Li₂⁵⁺ at a bond length of 20, lowest δu state: a moment bootstrap for the energy, and which identities to add

An electron moves around two fixed nuclei on the z axis: A, of charge 3, at z = −10, and B, of charge 3, at z = 10. Its distances are a from A and b from B. E is the lowest level with angular momentum 2 about the z axis that is odd in z. In atomic units, without the constant Coulomb energy between A and B,
  H = −∇²/2 + V, with V = −3/a − 3/b.
A large variational calculation gives E ≈ −0.648971 (computed), and the continuum for this symmetry starts at 0. The task is to prove a lower bound without a basis set.

The configurations are |a − b| ≤ 20 ≤ a + b. Let c = (a² + b² − 400)/(2ab), the cosine of the angle between the directions to A and B. Also z = (a² − b²)/40. The lowest state is unique and has no nodes beyond those that its symmetry forces, so it is χ times a function of a and b that is symmetric in a and b, where χ = (x + iy)²z. As ∇²χ = 0, ∇²(χf) = χΔf, where Δf = ∇²f + 2∇χ·∇f/χ. Then
  |∇a|² = 1, |∇b|² = 1, ∇a·∇b = c, Δa = 20/(az) + 8/a, Δb = 8/b − 20/(bz).

Let ψ be the lowest state, ⟨X⟩ the mean of X with weight |ψ|², and g = ∇ ln(ψ/χ). For any function f, ⟨f(H − E)⟩ = 0, which after integrating by parts reads
  ⟨f|g|²/2 + f(V − E) − Δf/4⟩ = 0.
For any vector field Y, integrating by parts gives
  ⟨Y·g + div Y/2⟩ = 0,
where div includes the weight |χ|², so that div(h∇v) = ∇h·∇v + hΔv. Here Y and ∇f must stay bounded near the charges, have no jumps, and grow at most like a power, so that no boundary term is left. The bootstrap keeps a few of these identities, forgets that they come from a wave function, and allows any probability distribution of the configuration and of g that satisfies them. The bound is the lowest energy of any allowed distribution. An identity that this distribution already satisfies can't improve it alone. One that it violates may not either, if other distributions tie with it. To prove a bound, add the identities with multipliers, so that f and Y become sums. Completing the square in g gives
  ⟨f(V − E) − Δf/4 + div Y/2 − |Y|²/(2f)⟩ ≤ 0, provided that f ≥ 0.
So if the function in these brackets is nowhere negative with E₀ in place of E, then (E − E₀)⟨f⟩ ≥ 0, and E ≥ E₀. “Proved” means that this was verified rigorously for all configurations by Bernstein subdivision. Proved bounds are rounded down, and the gaps and their percentages come from the bounds and E as printed. Limits are for ε → 0⁺, and a vanishing probability can still add to a mean that is large there. The distributions are rounded, so they meet even the kept identities only to within about 3% of their terms.

Each round scans a list of 16 simple identities for single additions, taking each f with its matching Y. It also looks for groups, by adding all the identities up to some degree and, if they gain, dropping the least useful in turn. It sets aside additions that gain too little, are numerically doubtful, or would bring more than 6 new identities or 17 in all. Of the rest it keeps the one with the largest estimate of ln(old gap/new gap)/(n + 1), even if another has a better bound. Here n is the number of identities added, and the gap is to the computed E. Any other additions shown are picked afterwards, and only if their bounds are worse and don't nearly tie. The tests on the distributions also come afterwards, and play no part in the choice.

Start with (1) and (2):
  (1) f = 1: ⟨|g|²⟩/2 − 3⟨1/a⟩ − 3⟨1/b⟩ − E = 0.
  (2) Y = ∇a + ∇b: ⟨∇a·g⟩ + ⟨∇b·g⟩ + 10⟨1/(az)⟩ − 10⟨1/(bz)⟩ + 4⟨1/a⟩ + 4⟨1/b⟩ = 0.
With f = 1 and Y = ∇a + ∇b, E ≥ −2 is proved, which leaves a gap of 1.4 to the computed E.
The allowed distribution with the lowest energy is about this one (computed), which no wave function has:
  probability 1 at a = 1/ε + 20, b = 1/ε (far away, on the axis, on the side of B), with g = −∇a − ∇b
  probability 1.3ε at a = 20 + ε, b = ε (at B), with g = −∇a − ∇b

Round 1. Some of the candidate identities, tested on this distribution with E = −2:
  (3) f = ab: ⟨ab|g|²⟩/2 + 5⟨a/(bz)⟩ − 5⟨b/(az)⟩ − 2⟨a/b⟩ − 2⟨b/a⟩ − 3⟨a⟩ − 3⟨b⟩ − ⟨c⟩/2 − E⟨ab⟩ = 0.
    Here the left side tends to +∞.
  (4) Y = ab∇a + ab∇b: ⟨ab∇a·g⟩ + ⟨ab∇b·g⟩ − 10⟨a/z⟩ + 10⟨b/z⟩ + ⟨a(9 + c)⟩/2 + ⟨b(9 + c)⟩/2 = 0.
    Here the left side tends to −∞.
  (5) f = a²b + ab²: ⟨(a²b + ab²)|g|²⟩/2 + 5⟨a²/(bz)⟩ + 10⟨a/z⟩ − 5⟨b²/(az)⟩ − 10⟨b/z⟩ − 2⟨a²/b⟩ − 9⟨a⟩/2 − 2⟨b²/a⟩ − 9⟨b⟩/2 − 3⟨a²⟩ − 6⟨ab⟩ − ⟨ac⟩ − 3⟨b²⟩ − ⟨bc⟩ − E⟨a²b + ab²⟩ = 0.
    Here the left side tends to +∞.
  (6) Y = a²b∇b + ab²∇a: ⟨ab²∇a·g⟩ + ⟨a²b∇b·g⟩ − 10⟨a²/z⟩ + 10⟨b²/z⟩ + 9⟨a²⟩/2 + 9⟨b²⟩/2 + 2⟨abc⟩ = 0.
    Here the left side tends to −∞.
  (7) Y = a²b∇a + ab²∇b: ⟨a²b∇a·g⟩ + ⟨ab²∇b·g⟩ + 10⟨ab⟩ + ⟨a²c⟩/2 + ⟨b²c⟩/2 = 0.
    Here the left side tends to −∞.
  (8) f = a² + b²: ⟨(a² + b²)|g|²⟩/2 − 9 − 3⟨a²/b⟩ − 3⟨a⟩ − 3⟨b²/a⟩ − 3⟨b⟩ − E⟨a² + b²⟩ = 0.
    Here the left side tends to +∞.
  (9) Y = a²∇b + b²∇a: ⟨b²∇a·g⟩ + ⟨a²∇b·g⟩ − 10⟨a²/(bz)⟩ + 10⟨b²/(az)⟩ + 4⟨a²/b⟩ + 4⟨b²/a⟩ + ⟨ac⟩ + ⟨bc⟩ = 0.
    Here the left side tends to −∞.
  (10) Y = a²∇a + b²∇b: ⟨a²∇a·g⟩ + ⟨b²∇b·g⟩ + 10⟨a/z⟩ − 10⟨b/z⟩ + 5⟨a⟩ + 5⟨b⟩ = 0.
    Here the left side tends to −∞.
Adding identities to those kept so far would give (computed):
  (3) and (4): E ≥ −1.821
  (5), (6) and (7): E ≥ −0.816
  (8), (9) and (10): E ≥ −0.654
Keep (8), (9) and (10). Leaving one of them out would give, for example (computed):
  (8) and (10) alone: E ≥ −0.726
With f = 1 + 0.0195a² + 0.0195b² and Y = (0.8 + 0.0015a² + 0.02b²)∇a + (0.8 + 0.02a² + 0.0015b²)∇b, E ≥ −0.654 is proved, which leaves a gap of 0.0050.
The allowed distribution with the lowest energy is about this one (computed), which no wave function has:
  probability 0.9 at a = 19.76, b = 2.86 (on the side of B), with g = −0.18∇a − 0.983∇b
  probability 0.1 at a = 24, b = 4 (on the axis, on the side of B), with g = −0.16∇a − 0.984∇b

Round 2. Some of the candidate identities, tested on this distribution with E = −0.654:
  (11) Y = a∇a + b∇b: ⟨a∇a·g⟩ + ⟨b∇b·g⟩ + 9 = 0.
    Here the left side is −5.74 − 2.98 + 9.00 ≈ 0.28.
  (12) Y = a∇b + b∇a: ⟨b∇a·g⟩ + ⟨a∇b·g⟩ − 10⟨a/(bz)⟩ + 10⟨b/(az)⟩ + 4⟨a/b⟩ + 4⟨b/a⟩ + ⟨c⟩ = 0.
    Here the left side is −0.9 − 20.2 − 6.9 + 0.1 + 27.3 + 0.6 + 0.09 ≈ 0.09.
  (13) f = a + b: ⟨(a + b)|g|²⟩/2 − 5⟨1/(az)⟩ + 5⟨1/(bz)⟩ − 2⟨1/a⟩ − 2⟨1/b⟩ − 6 − 3⟨a/b⟩ − 3⟨b/a⟩ − E⟨a + b⟩ = 0.
    Here the left side is 12.0 − 0.03 + 0.2 − 0.10 − 0.7 − 6.0 − 20.5 − 0.4 + 15.1 ≈ −0.4.
Adding identities to those kept so far would give (computed):
  (12): E ≥ −0.6538
  (11) and (13): E ≥ −0.6526
Keep (11) and (13). Leaving one of them out would give, for example (computed):
  (11) alone: E ≥ −0.6533
  (13) alone: E ≥ −0.6532
With f = 1 − 0.042a − 0.042b + 0.001849a² + 0.001849b² and Y = (0.5427 − 0.042a + 0.00102a² + 0.00084b²)∇a + (0.5427 − 0.042b + 0.00084a² + 0.00102b²)∇b, E ≥ −0.6527 is proved, which leaves a gap of 0.0037.
The allowed distribution with the lowest energy is about this one (computed), which no wave function has:
  probability 0.89 at a = 19.7, b = 3.4 (on the side of B), with g = −0.16∇a − 0.96∇b
  probability 0.11 at a = 24.2, b = 4.2 (on the axis, on the side of B), with g = −0.15∇a − 0.95∇b
  probability 0.041ε at a = 20 + ε, b = ε (at B), with g = −0.12∇a − 0.977∇b

Round 3. Some of the candidate identities, tested on this distribution with E = −0.6527:
  (14) f = a³ + b³: ⟨(a³ + b³)|g|²⟩/2 − 15⟨a/z⟩ + 15⟨b/z⟩ − 15⟨a⟩/2 − 15⟨b⟩/2 − 3⟨a³/b⟩ − 3⟨a²⟩ − 3⟨b³/a⟩ − 3⟨b²⟩ − E⟨a³ + b³⟩ = 0.
    Here the left side is 4180 − 30 + 5 − 150 − 30 − 8100 − 1230 − 6 − 40 + 5490 ≈ 90.
  (15) Y = a³∇a + b³∇b: ⟨a³∇a·g⟩ + ⟨b³∇b·g⟩ + 10⟨a²/z⟩ − 10⟨b²/z⟩ + 11⟨a²⟩/2 + 11⟨b²⟩/2 = 0.
    Here the left side is −2790 − 40 + 410 − 10 + 2250 + 70 ≈ −110.
  (16) Y = a³∇b + b³∇a: ⟨b³∇a·g⟩ + ⟨a³∇b·g⟩ − 10⟨a³/(bz)⟩ + 10⟨b³/(az)⟩ + 4⟨a³/b⟩ + 4⟨b³/a⟩ + 3⟨a²c⟩/2 + 3⟨b²c⟩/2 = 0.
    Here the left side is −10 − 8200 − 2700 + 2 + 10800 + 8 + 100 + 3 ≈ 3.
  (4) as above.
    Here the left side is −21.7 − 69.5 − 20.5 + 3.5 + 92.2 + 15.9 ≈ −0.1.
  (12) as above.
    Here the left side is −1.0 − 19.8 − 6.7 + 0.2 + 26.4 + 0.7 + 0.1 ≈ −0.1.
Adding identities to those kept so far would give (computed):
  (14), (15) and (16): E ≥ −0.6508
  (4): E ≥ −0.6523
  (12): E ≥ −0.6525
Keep (14), (15) and (16). Leaving one of them out would give, for example (computed):
  (14) and (15) alone: E ≥ −0.6517
  (14) and (16) alone: E ≥ −0.6513
With f = 1 − 0.0617a − 0.0617b + 0.0025537a² + 0.0025537b² + 0.000036a³ + 0.000036b³ and Y = (0.5392 − 0.067a + 0.00341a² − 0.00053b² − 0.00005a³ + 0.00009b³)∇a + (0.5392 − 0.067b − 0.00053a² + 0.00341b² + 0.00009a³ − 0.00005b³)∇b, E ≥ −0.65083 is proved, which leaves a gap of 0.0019.
The allowed distribution with the lowest energy is left out, because once rounded it would make an addition that gains look useless.

Round 4. Adding identities to those kept so far would give (computed):
  (12): E ≥ −0.65052
  (3) and (4): E ≥ −0.65060
  (6): E ≥ −0.65072
  (4): E ≥ −0.65072
  (3) and (5): E ≥ −0.65041
Keep (3) and (5). Leaving one of them out would give, for example (computed):
  (5) alone: E ≥ −0.65072
  (3) alone: E ≥ −0.65065
With f = 1 − 0.0555a − 0.0555b + 0.0026974a² − 0.0017ab + 0.0026974b² + 0.000001a³ + 0.00003a²b + 0.00003ab² + 0.000001b³ and Y = (0.6477 − 0.0807a + 0.00394a² − 0.00047b² − 0.00006a³ + 0.00006b³)∇a + (0.6477 − 0.0807b − 0.00047a² + 0.00394b² + 0.00006a³ − 0.00006b³)∇b, E ≥ −0.65045 is proved, which leaves a gap of 0.0015.
One more round was tried, but did not end in a better proved bound.

With 12 identities, the gap is 0.11% of the first one, and 0.23% of the binding energy.